Density-matrix bounds for chlorine azide (ClNNN) as the N2–N3 bond stretches, (8e, 7o)

The model geometry is planar Cs, with these bond lengths in Å: N1–Cl 1.71; N1–N2 1.23; N2–N3 1.13. Angles: N1–N2–N3 180°, Cl–N1–N2 116°. From there N2–N3 is set to r = 1, 1.13, 1.4, 1.6 and 1.9 Å, the pieces moving rigidly. At each point H is the Coulomb Hamiltonian of 8 electrons in the 7 natural orbitals of a ¹A′ CASSCF/def2-SVP solution, with 15 inner orbitals (13 a′, 2 a″) kept full. This finite model is defined by its integrals in double precision, and its lower bounds say nothing about the continuum.

Orbitals at 1.13 Å (Cs labels; main atomic weights):
1 (a″): π(N1–N2); N1 2p 54%, N2 2p 42%
2 (a′): σ(N2–N3); N3 2p 50%, N2 2p 29%
3 (a″): mixed π; N3 2p 62%, N1 2p 20%
4 (a′): in-plane π(N2–N3); N2 2p 50%, N3 2p 45%
5 (a″): π*(N–N); N2 2p 41%, N3 2p 36%
6 (a′): in-plane π*(N2–N3); N3 2p 53%, N2 2p 39%
7 (a′): σ*(N2–N3); N3 2p 34%, N2 2s 32%, N3 2s 17%

E(r) is H's lowest singlet eigenvalue, in millihartree (mEh) from −622.418 hartree. The correlation energy will mean its depth below the restricted Hartree–Fock solution of H that is reached from Φ, the closed-shell determinant of these orbitals with most weight in that state. How do the lower bounds hold up along this path, and do MP2 or coupled cluster fall below them?

Energy bounds are rounded outwards (lower ones down, upper ones up), and MP2, CCSD and CCSD(T) energies towards E. The bounds' gaps, and the percentages that follow, come from the printed numbers.

⟨H⟩ is linear in the one- and two-electron density matrices (the moments), so its minimum under conditions that every state obeys is a lower bound, here certified in interval arithmetic. The minimizing moments are called the optimum. With annihilators a, occupations n = a†a and their total N, ⟨B†B⟩ ≥ 0 for any linear combination B of monomials aa (D), a†a† (Q) or a†a (G). For aaa (T1) or a†aa (T2), the three-electron terms cancel in ⟨B†B + BB†⟩ ≥ 0. The moments are spin-invariant, and obey the sum rules ⟨X(N − 8)⟩ = ⟨XS_z⟩ = 0 for X = 1 or a†a.

Full CI gives the trial state Ψ (¹A′), which is numerically exact, so the gaps below are the lower bounds' own slack.
r | natural occupations | weight of Φ | correlation energy | E ≤
1 Å | 1.99 1.99 1.96 1.96 0.05 0.04 0.01 | 0.95 | 113 | −83.701
1.13 Å | 1.99 1.98 1.94 1.94 0.07 0.06 0.02 | 0.92 | 139 | −140.137
1.4 Å | 1.96 1.96 1.89 1.87 0.14 0.13 0.04 | 0.85 | 180 | −60.23
1.6 Å | 1.95 1.93 1.88 1.79 0.22 0.17 0.07 | 0.79 | 190 | 18.46
1.9 Å | 1.94 1.94 1.90 1.56 0.44 0.14 0.07 | 0.70 | 205 | 92.48

Lower bounds, with each gap as a share of the correlation energy:
r | DQ | DQG | DQG+T1 | DQG+T1+T2
1 Å | −561 (422%) | −87.81 (3.6%) | −86.50 (2.5%) | −84.155 (0.40%)
1.13 Å | −762 (447%) | −147.28 (5.1%) | −144.57 (3.2%) | −140.936 (0.57%)
1.4 Å | −1027 (537%) | −77.69 (9.7%) | −70.09 (5.5%) | −62.38 (1.2%)
1.6 Å | −1178 (630%) | −9.0 (14%) | 2.97 (8.2%) | 14.92 (1.9%)
1.9 Å | −1412 (734%) | 59.1 (16%) | 73.73 (9.1%) | 88.37 (2.0%)
mean seconds | 0.07 | 0.1 | 0.3 | 1.7

Next is the DQG optimum, uncertified. An eigenvalue is the least value of a condition's mean square over B with coefficients of norm 1 (– if above −10⁻⁵). At 1.9 Å another singlet is so close that the optimum may resemble a mixture of states.
r | DQG gap | largest difference from Ψ's occupations | T1 eigenvalue | T2 eigenvalue | gap closed by T1
1 Å | 4.109 | 0.0066 | −0.0025 | −0.0046 | 32%
1.13 Å | 7.143 | 0.016 | −0.0058 | −0.011 | 38%
1.4 Å | 17.46 | 0.053 | −0.015 | −0.028 | 44%
1.6 Å | 27.46 | 0.092 | −0.025 | −0.041 | 44%
1.9 Å | 33.38 | 0.14 | −0.038 | −0.049 | 44%

At 1.13 Å, Ψ has the leading weights |2222000⟩ 0.925, |2211110⟩ 0.017, |2220020⟩ 0.017 (digits are occupations of that point's natural orbitals, in order). The DQG optimum violates T2, for example on orbitals 1 [π(N1–N2)], 2 [σ(N2–N3)], 3 [mixed π] and 7 [σ*(N2–N3)]. Take B₁ = a†₁↑a₇↑a₂↑ and B₂ = a†₃↑a₇↑a₂↑ (braces are anticommutators).
rounded mean of | Ψ | DQG
{B₁†, B₁} = (1−n₁↑)n₂↑n₇↑ + n₁↑(1−n₂↑)(1−n₇↑) = n₁↑ − n₁↑n₂↑ − n₁↑n₇↑ + n₂↑n₇↑ | 0.0010 | −0.0002
{B₂†, B₂} = n₂↑(1−n₃↑)n₇↑ + (1−n₂↑)n₃↑(1−n₇↑) | 0.0013 | −0.0002
{B₁†, B₂} = −[n₂↑n₇↑ − (1−n₂↑)(1−n₇↑)]a†₃↑a₁↑ = (1 − n₂↑ − n₇↑)a†₃↑a₁↑ | −0.0002 | −0.0020
The last column's −0.0002 for B₁ is already impossible, and the cross term makes it worse. For B = B₁ + B₂, ⟨B†B + BB†⟩ = −0.0002 − 0.0002 − 2×0.0020 = −0.0044, against 0.0019 in Ψ. Alone, this 2×2 block gives E ≥ −147.02, closing 3.6% of the gap.

That optimum also violates T1, for example on orbitals 2 [σ(N2–N3)], 5 [π*(N–N)] and 7 [σ*(N2–N3)]. For B = a₇↑a₅↓a₂↑, {B†, B} = n₂↑n₅↓n₇↑ + (1−n₂↑)(1−n₅↓)(1−n₇↑) = 1 − n₂↑ − n₅↓ − n₇↑ + n₂↑n₅↓ + n₂↑n₇↑ + n₅↓n₇↑ has the mean 0.0011 in Ψ, but −0.0015 in that optimum. Alone, this inequality gives E ≥ −147.23, closing 0.7% of the gap.

At 1.9 Å, where the DQG gap is largest in mEh, Ψ has the leading weights |2222000⟩ 0.699, |2220200⟩ 0.179, |2202020⟩ 0.037. The DQG optimum violates T1, for example on orbitals 1 [N3 2pπ], 3 [π(N1–N2)] and 6 [π*(N1–N2)]. For B = a₆↑a₃↑a₁↑, {B†, B} = n₁↑n₃↑n₆↑ + (1−n₁↑)(1−n₃↑)(1−n₆↑) = 1 − n₁↑ − n₃↑ − n₆↑ + n₁↑n₃↑ + n₁↑n₆↑ + n₃↑n₆↑ has the mean 0.005 in Ψ, but −0.012 in that optimum. Alone, this inequality gives E ≥ 59.4, closing 0.9% of the gap.

That optimum also violates T2, for example on orbitals 1 [N3 2pπ], 4 [in-plane π(N2–N3)] and 5 [in-plane π*(N2–N3)]. For B = a†₁↓a₅↑a₄↑, {B†, B} = (1−n₁↓)n₄↑n₅↑ + n₁↓(1−n₄↑)(1−n₅↑) = n₁↓ − n₁↓n₄↑ − n₁↓n₅↑ + n₄↑n₅↑ has the mean 0.006 in Ψ, but −0.009 in that optimum. Alone, this inequality gains next to nothing.

MP2, CCSD (iterated from the CISD amplitudes) and CCSD(T) are floating-point values for the same H, on the restricted Hartree–Fock solution that Φ relaxes to. A ? means that the printed bounds do not decide. Unmarked values lie above E.
r | HOMO–LUMO gap (hartree) | MP2 | CCSD | CCSD(T)
1 Å | 0.77 | −78.2 | −82.61 | −82.91
1.13 Å | 0.65 | −134.7 | −137.7 | −138.67
1.4 Å | 0.54 | −24.0 | −52.4 | −58.71
1.6 Å | 0.48 | 77.9 | 29.6 | 19.19
1.9 Å | 0.34 | 153.7 | 100.0 | 91.41 ?
None of the values shown falls below a lower bound.

One point's lower bound and another's upper bound enclose E(1.9 Å) − E(1.13 Å), which the trial energies put at 232.617.
conditions | at least | at most | width over that
DQG | 59.1 − (−140.137) = 199.237 | 92.48 − (−147.28) = 239.76 | 17%
DQG+T1 | 73.73 − (−140.137) = 213.867 | 92.48 − (−144.57) = 237.05 | 10%
DQG+T1+T2 | 88.37 − (−140.137) = 228.507 | 92.48 − (−140.936) = 233.416 | 2.1%
DQG proves that 1.13 Å is the lowest of these points in this orbital space, whereas DQ cannot rule out 1 Å, 1.4 Å, 1.6 Å or 1.9 Å.